Weighted clusters for the transverse-field Ising ferromagnet on a partly bond-decorated trellis lattice, J = (−0.8, −1, −0.5), h = 2

Spins 1/2 with Pauli matrices X, Y, Z sit on the infinite trellis lattice with an extra site on each bond of one kind. Its 2D cell has four sites (A1, A2, B1, B2), and B2(1,0) is B2 shifted by (1,0) cells. Each cell's seven bonds form three symmetry classes:
class 1, J₁ = −0.8: A1–B2, A1–B2(1,0), A2–B1, A2–B1(1,0) (making chains)
class 2, J₂ = −1: A1–A2, A1–A2(1,0) (original bonds, making chains)
class 3, J₃ = −0.5: A1–A2(0,1) (original bonds, making dimers)
H = Σ J ZᵢZⱼ − h Σ Xᵢ counts each bond once, with h = 2. Bound the ground-state energy per site, e.

Bounds are rounded outwards (lower ones down, upper ones up). Unless stated otherwise, gaps and percentages come from the printed numbers.

Let z₁, z₂, z₃ be the means of ⟨ZZ⟩ over each class and x(A), x(B) those of ⟨X⟩ over each letter's sites. Then e = −0.8 z₁ − 0.5 z₂ − 0.125 z₃ − x(A) − x(B). A site's X term anticommutes with its half of its bonds, of norm 2.05 at an A site and 0.8 at a B site. Their squares add, so e ≥ −(1/2)√(2² + 2.05²) − (1/2)√(2² + 0.8²) ≥ −2.5091.

Any state bounds e from above. These repeat a unit along the given cell vectors, perhaps with commuting or disjoint gates on top, so that interval arithmetic can evaluate them on the infinite lattice.
optimized unit | repeated by | e ≤
four unentangled spins | (1,0) (0,1) | −2.1887
four spins with 7 commuting gates exp(−iθSᶻSᶻ), one a bond, in local axes | (1,0) (0,1) | −2.2098
one 16-site cluster | (3,1) (1,−1) | −2.2083
one 16-site cluster joined by two 4-site and one 3-site gate | (3,−1) (1,1) | −2.2121

For Anderson's cluster bound, spread one cell's total couplings, −3.2 for z₁, −2 for z₂, −0.5 for z₃, −4 for x(A) and −4 for x(B), over the matching terms in a cluster, to make an operator W. Averaged over its symmetry copies, ⟨W⟩ = 4e in the ground state, so e ≥ λ/4 for its lowest eigenvalue λ. The weights can be tuned, and other terms added with weights that cancel over equivalent places, since neither changes that average. These are five of 38 clusters tried with tuned weights, each the best trade-off of bound and simplicity in its size range, except III, picked as a weaker contrast:
I, a class-1 bond with four of its five neighbours: A1, B2, A1(−1,0), A2, A2(0,1), A2(1,0)
II, A1 with its five neighbours and two further sites: A1, A2(0,1), B2, B2(1,0), A2, A2(1,0), A1(1,0), A1(−1,0)
III, a hexagon with two of its ten neighbours and two further sites: A1, B2, A1(−1,0), A2(−1,1), B1(0,1), A2(0,1), A2, A1(−1,1), A1(0,−1), A2(−1,2)
IV, A1 with its five neighbours and five further sites: A1, A2(0,1), A2, A2(1,0), B1(1,0), B2, B2(1,0), A1(1,0), A1(−1,0), A1(0,−1), A1(1,−1)
V, A1 with its five neighbours and seven further sites: A1, A2(0,1), A2, A2(1,0), B1(1,0), B2, B2(1,0), A1(1,0), A1(−1,0), B1, B1(2,0), A1(0,−1), A1(1,−1)

The table has certified lower bounds on e, with the number of free weights in brackets. The gap is from a row's best bound to the best trial state's energy, relative to that energy's magnitude, 2.2121.
cluster | sites | bonds by class | equal weights | tuned weights | added pair terms | added three-site terms | gap | seconds
I | 6 | 2+3+1 | −2.3158 | −2.2617 (7) | −2.2602 (19) | −2.2600 (53) | 2.2% | 0.3
II | 8 | 4+4+1 | −2.2905 | −2.2426 (5) | −2.2394 (12) | −2.2392 (35) | 1.2% | 0.6
III | 10 | 4+4+4 | −2.3246 | −2.2663 (3) | −2.2660 (8) | −2.2659 (22) | 2.4% | 1
IV | 11 | 6+4+3 | −2.3391 | −2.2329 (9) | −2.2264 (44) | not run | 0.65% | 6
V | 13 | 8+4+3 | −2.3498 | −2.2277 (11) | −2.2241 (69) | not run | 0.54% | 64
On V, tuned weights close 89% of the gap from −2.3498 and added pair terms 2.6%. The 8 sites of II beat the 10 of III by 0.0267.

Number the sites of IV from 1 to 11. Each row's terms share its weight evenly.
for | terms | equal weight | mean in a ground state of that W | tuned weight
z₁ | 1–6, 1–7 | −16/15 | 0.503 | −1.7
z₁ | 3–5, 4–5 | −16/15 | 0.514 | −0.8
z₁ | 6–9, 7–8 | −16/15 | 0.480 | −0.7
z₂ | 1–3, 1–4 | −1 | 0.786 | −1.6
z₂ | 3–9, 4–8 | −1 | 0.690 | −0.4
z₃ | 1–2 | −1/6 | 0.264 | −0.3
z₃ | 3–10, 4–11 | −1/3 | 0.255 | −0.2
x(A) | 1 | −0.5 | 0.434 | −1.8
x(A) | 2 | −0.5 | 0.962 | −0.1
x(A) | 3, 4 | −1 | 0.500 | −1.6
x(A) | 8, 9 | −1 | 0.656 | −0.4
x(A) | 10, 11 | −1 | 0.964 | −0.1
x(B) | 5 | −4/3 | 0.828 | −1
x(B) | 6, 7 | −8/3 | 0.837 | −3
Equal weights let x(A) be 0.434 on site 1 but 0.964 on the equivalent site 10. Tuning gives these two terms the weights −1.8 and −0.050, and both means become 0.701 in a mixture of the tuned W's lowest states. With these rounded weights, interval Cholesky factorization proves W ≥ −8.9352, so e ≥ −2.2338. The table's −2.2329 comes from a separate certificate, with the weights tuned to seven decimals.

That optimum still tells apart operators that the lattice makes equivalent. Added terms equalize the sets (a), (b) and (c) in turn, each the best of up to four tried, using six of the 35 further free weights.
set | added terms | mean just before its turn | weight
(a) | Z₁Z₈, Z₁Z₉ | 0.489 | −0.22
(a) | Z₃Z₄ | 0.510 | 0.19
(a) | Z₁₀Z₁₁ | 0.591 | 0.03
(b) | Z₁Z₁₁, Z₁Z₁₀ | 0.449 | −0.63
(b) | Z₂Z₄, Z₂Z₃ | 0.510 | 0.36
(b) | Z₉Z₁₀, Z₈Z₁₁ | 0.515 | 0.27
(c) | Y₁Y₁₁, Y₁Y₁₀ | −0.032 | −0.19
(c) | Y₂Y₄, Y₂Y₃ | −0.001 | 0.1
(c) | Y₉Y₁₀, Y₈Y₁₁ | −0.005 | 0.09
The 14 earlier weights are now −2.16, −0.31, −0.73, −1.89, −0.11, −0.51, 0.01, −2.96, −0.05, −0.7, −0.2, −0.09, −0.38, −3.62. With this rounding, W ≥ −8.9129, so e ≥ −2.2283, a gain of 0.0055. With unrounded weights, the three steps bring 26%, 61% and 13% of the gain. The table's −2.2264 comes from a separate certificate, with all 44 free weights tuned to seven decimals.

The best lower bound is the table's entry for V with added pair terms, whose certificate isn't printed. So −2.2241 ≤ e ≤ −2.2121, which is 0.0234 to 0.0354 below the unentangled state's −2.1887. Quantum Monte Carlo on 800 sites at temperature 1/10 gives an uncertified −2.2136 ± 0.0006.
uncertified mean | optimum of cluster V | best trial state | difference × coefficient in e
z₁ | 0.4028 | 0.4348 | −0.0256
z₂ | 0.5603 | 0.6152 | −0.0275
z₃ | 0.5271 | 0.5718 | −0.0056
x(A) | 0.6816 | 0.6287 | 0.0529
x(B) | 0.8741 | 0.8566 | 0.0175
The last column adds up to 0.0117, which differs from cluster V's gap of 0.0120 owing to rounding.

Retuning cluster IV, without added terms, at other values of h gives these bounds, beside some of its uncertified means:
h | e ≥ | x(A) | x(B)
0.5 | −1.4789 | 0.12 | 0.30
1 | −1.6355 | 0.27 | 0.55
1.5 | −1.8864 | 0.45 | 0.74
2.5 | −2.6592 | 0.86 | 0.94
3 | −3.1221 | 0.92 | 0.97
4 | −4.0847 | 0.96 | 0.99
Used as a trial state at another h, the original ground state has energy e + (−0.5 x(A) − 0.5 x(B))(h − 2), which can't be below that row's bound. Since e ≤ −2.2121, h = 2.5 gives 0.5 x(A) + 0.5 x(B) ≤ (−2.6592 + 2.2121)/(−0.5) ≤ 0.895 and h = 1.5 gives 0.5 x(A) + 0.5 x(B) ≥ (−1.8864 + 2.2121)/0.5 ≥ 0.651.